Bosons with attraction between neighbours on the Laves graph at filling 1

Each site of the infinite Laves graph (the cubic (10,3)-a net) holds any number of bosons, n = b†b. A site has 3 neighbours.
H = −Σ_⟨ij⟩ K_ij − ½ Σ_⟨ij⟩ n_i n_j + Σ u_i, with K_ij = b_i†b_j + h.c. and u = 5n(n − 1).
Bound e, the lowest energy per site at mean density ⟨n⟩ = 1.

Bounds and percentage ranges are rounded outwards (lower ends down, upper ends up). Gaps and other percentages come from the printed numbers.

Anderson's bound writes H as a sum of overlapping cluster Hamiltonians h, each at least its lowest level. Single bonds need no chemical potential here. Each h conserves N = Σ n, so small N can be diagonalized (levels at or near the minimum are rounded down, to certified floors). For the tail of large N, h is bounded by a sum of one-site floors, since ±K_ij ≤ n_i + n_j, and 2n_i n_j ≤ n_i² + n_j².
A bond has h = −K₁₂ − ½n₁n₂ + (1/3)(u₁ + u₂). On |1, 1⟩, |2, 0⟩ (symmetrized) it is [−1/2, −2; −2, 10/3]. For N = 0…2 the lowest levels are 0, −1, −1.3535. For whole n the floor is (17/12)n² − (8/3)n ≥ 2n − 11/3 on each end, so h ≥ 2N − 22/3, which is at least −1.3334 from N = 3 on. So e ≥ 3/2 × (−1.3535) ≥ −2.031.

For the star of bonds around a site, let h be 0.67u − 1.5n at the centre, plus the mean of 0.33u + 0.59n − 1.5K − 0.75n n_centre over its 3 neighbours. For N = 0…7 the lowest levels are 0, −1.864, −2.305, −2.533, −2.5365, −2.08, −1.338, −0.322. For whole n the floor is 2.975n² − 6.35n ≥ n − 4.375 on the centre and 0.425n² − (64/75)n ≥ n − 301/150 on each of 3 tips, so h ≥ N − 10.395, which is at least −2.395 from N = 8 on. The stars add up to H with u replaced by u − 0.91n, so e ≥ 0.91 − 2.5365 ≥ −1.627.

Trial states bound e from above. The best Gutzwiller product of one-site states that was found has probabilities P(0), P(1), … ≈ 0.125, 0.754, 0.118, 0.003, <0.001, … with |⟨b⟩| = 0.76. From its unrounded amplitudes, on-site energy 1.274, neighbours' interaction −0.75 and hopping −1.741 give e ≤ −1.217. Products of clusters of 2 sites, holding 1/3 of the bonds, give −1.258. Those of 4 sites, holding 1/2 of the bonds, give −1.283.

In the table, a cluster's bonds first have equal weights within a class, each with its share of its ends. Then each u, n, K_ij and n_i n_j gets its own weight. The chemical potential is optimized for every entry. Sectors up to the listed N are certified one by one, on symmetric states, which hold the lowest level by Perron–Frobenius. A double star is a bond and every bond that touches it. Gaps from the reweighted bounds to −1.283 are relative to T = 1.71, the size of the hopping energy in the cluster product.
clusters | sites | N ≤ | states in the largest sector | e ≥ (equal) | e ≥ (reweighted) | gap | seconds
bonds | 2 | 24 | 13 | −2.031 | −2.031 | 44% | 0.07
stars | 4 | 8 | 41 | −1.658 | −1.627 | 20% | 0.1
double stars | 6 | 11 | 756 | −1.589 | −1.535 | 15% | 0.6

Once averaged over the lattice's symmetries, a state has the same ⟨n⟩, ⟨u⟩ and ⟨K⟩ throughout each class, and reweighting exploits that. The optimum of the equally weighted double stars has these uncertified averages:
part | averages | its best share of the class's u or K
α: 2 sites of degree 3 | ⟨n⟩ = 1.00, ⟨u⟩ = 0.96 | 0.81
β: 4 sites of degree 1 | ⟨n⟩ = 1.00, ⟨u⟩ = 0.66 | 0.19
1 bond α–α | ⟨K⟩ = 1.00 | 0.42
4 bonds α–β | ⟨K⟩ = 1.19 | 0.58
After reweighting, ⟨u⟩ = 0.92 on sites and ⟨K⟩ = 1.16 on bonds. Leaving the weights of n, of u or of the bonds unoptimized gives −1.538, −1.579 or −1.566. With all weights free, also making equivalent sites agree on every P(n) up to n = 4 adds nothing visible. At the reweighted optimum (−1.535) the 6-site cluster has N = 6, and P(n) ≈ 0.091, 0.820, 0.088, 0.001, <0.001, … on a site of degree 3, against 0.114, 0.775, 0.109, 0.002, <0.001, … in the cluster product. Thus −1.535 ≤ e ≤ −1.283, and the Gutzwiller bound is too high by 3.8% to 19% of T.

With the hopping scaled by s, using reweighted double stars:
s | e ≥ | Gutzwiller e ≤ | its largest |⟨b⟩|
1/4 | −0.789 | −0.750 | 0
1/2 | −0.916 | −0.750 | 0
3/4 | −1.160 | −0.856 | 0.59
5/4 | −2.020 (limited by the tail) | −1.699 | 0.83
3/2 | −2.578 | −2.249 | 0.87
2 | −3.813 | −3.459 | 0.92
As e is concave in s, the true hopping energy at s = 1 is at least (−3.813 + 1.283)/1 = −2.53 and at most (−1.283 + 0.916)/0.5 = −0.734.